Sum-rule bounds on the polarizability of germane

Germane, GeH₄, is a regular tetrahedron with twofold axes x, y and z. It has Ge–H = 1.54 Å. Ĥ is the Coulomb Hamiltonian of 8 electrons (28 more are frozen) in 8 orbitals: 4a₁² 4t₂⁶ of Hartree–Fock (RHF) in aug-cc-pVDZ, and the 4 virtual combinations spanning their coupled response to an electric field along z. Its rounded integrals define a finite-basis problem, not the continuum one. Energies are in Eh, with totals counted from E(RHF) = −2077.644 Eh. The Fock levels are 4a₁ −0.737 (59% on Ge), 4t₂ −0.471 (60% on H), v₁ 0.173, v₂ 0.188 and v₃ 0.286. Percentages are uncertified weights of orbitals on sets of like atoms and, below, of vectors in excitations i → a of the RHF determinant (only the largest are listed).

ψ is the lowest of 468 ¹A states (in D₂). An excited state n, at ω above it, has strength s = |⟨n|Z|ψ⟩|², where Z sums the electrons' coordinates. Bound α_zz = 2Σs/ω in atomic units, from the sums m_k = Σsωᵏ, which are expectation values in ψ, and a sharp floor under ω. Bounds are rounded outwards. Widths are taken from the printed bounds; other table entries, intermediate steps and diagnostics use unrounded values.

Z takes ψ into 432 excited ¹B₁ states, as 52% 4t₂ → v₂ and 43% 4t₂ → v₁. The lowest (96% 4t₂ → v₂) has ω ≥ Δ = 0.416. Both ψ and Δ come from an untimed diagonalization, and are then verified. The sums are m₀ = 7.54433, m₁ = 3.36864, m₂ = 1.52389 and m₃ = 0.711493. Putting every ω at Δ gives Unsöld's α_zz ≤ 2m₀/Δ = 15.089/0.416 ≈ 36.3. The mean is a₁ = m₁/m₀ = 0.44651, so by convexity α_zz ≥ 15.089/0.44651 ≈ 33.79. With the variance b₁² = m₂/m₀ − a₁² ≈ 0.00262, the worst case is a 2×2 matrix with elements a₁, b₁ and a* that has one level at Δ. That needs a* = 0.416 + 0.00262/(0.44651 − 0.416) ≈ 0.502, so α_zz ≤ 15.089/(0.44651 − 0.00262/0.5018) ≈ 34.20. From m₃ the true element is a₂ ≈ 1.126, and 15.089/(0.44651 − 0.00262/1.126) > 33.969 is a lower bound again. In general the sums through m_2k fix k Lanczos steps, and α_zz = 2m₀/(a₁ − b₁²/(a₂ − b₂²/…)). As the derivatives of 1/ω alternate in sign, this is too low when cut off after a_k (Gauss), and too high when closed by the a* that puts a pole at Δ (Radau):
k | a_k | b_k | a* | α_zz ≥ | ≤ | width/middle
1 | 0.4465 | 0.05117 | 0.5018 | 33.79 | 34.20 | 1.2%
2 | 1.126 | 0.4236 | 0.7036 | 33.969 | 34.022 | 0.16%
3 | 1.339 | 0.4396 | 0.7199 | 33.9932 | 34.0004 | 0.021%

The 3 steps take 0.9 ms. At k = 2, Gauss puts the rounded strengths 7.502 at 0.443 and 0.042 at 1.130, and Radau 3.547 at 0.416, 3.981 at 0.470 and 0.016 at 1.390. The uncertified spectrum's main lines are 1.29 at 0.419 (86% 4t₂ → v₁), 6.16 at 0.446 (87% 4t₂ → v₂) and 0.0533 at 0.758 (75% 4a₁ → v₃). Radau's pole at Δ gives 50% of its bound, but that level is dark. The upper side has 46% of the unrounded slack. The oscillator strengths sum to 2m₁ = 6.74, against 8 active electrons.

For comparison, coupled Hartree–Fock with all electrons and all of aug-cc-pVDZ gives α_zz = 33.6 (uncertified). At a frequency ν < 0.416, 2/ω becomes 1/(ω − ν) + 1/(ω + ν). At k = 3, the ν² coefficient of α_zz lies in [173.81, 174.26], and α_zz(ν) in:
ν | k = 1 | k = 2 | k = 3
0.12 | [36.42, 37.02] | [36.658, 36.752] | [36.695, 36.712]
0.25 | [49.2, 51.5] | [49.84, 50.36] | [49.98, 50.12]
0.37 | [107, 143] | [112, 127] | [114.1, 119.5]

Changing Ge–H from 1.54 Å, with new orbitals:
Ge–H | Δ | m₀ | a₁ | b₁ | α_zz at k = 1 | at k = 3
1.30 Å | 0.468 | 6.443 | 0.5071 | 0.0530 | [25.40, 25.68] | [25.5421, 25.5461]
1.80 Å | 0.339 | 8.875 | 0.3775 | 0.0613 | [47.0, 48.2] | [47.566, 47.598]
2.10 Å | 0.241 | 10.48 | 0.3059 | 0.0825 | [68.5, 73.3] | [70.86, 71.11]
2.50 Å | 0.133 | 12.45 | 0.2375 | 0.108 | [104, 132] | [117.2, 120.0]

So α_zz rises at each step from 1.30 Å to 2.50 Å.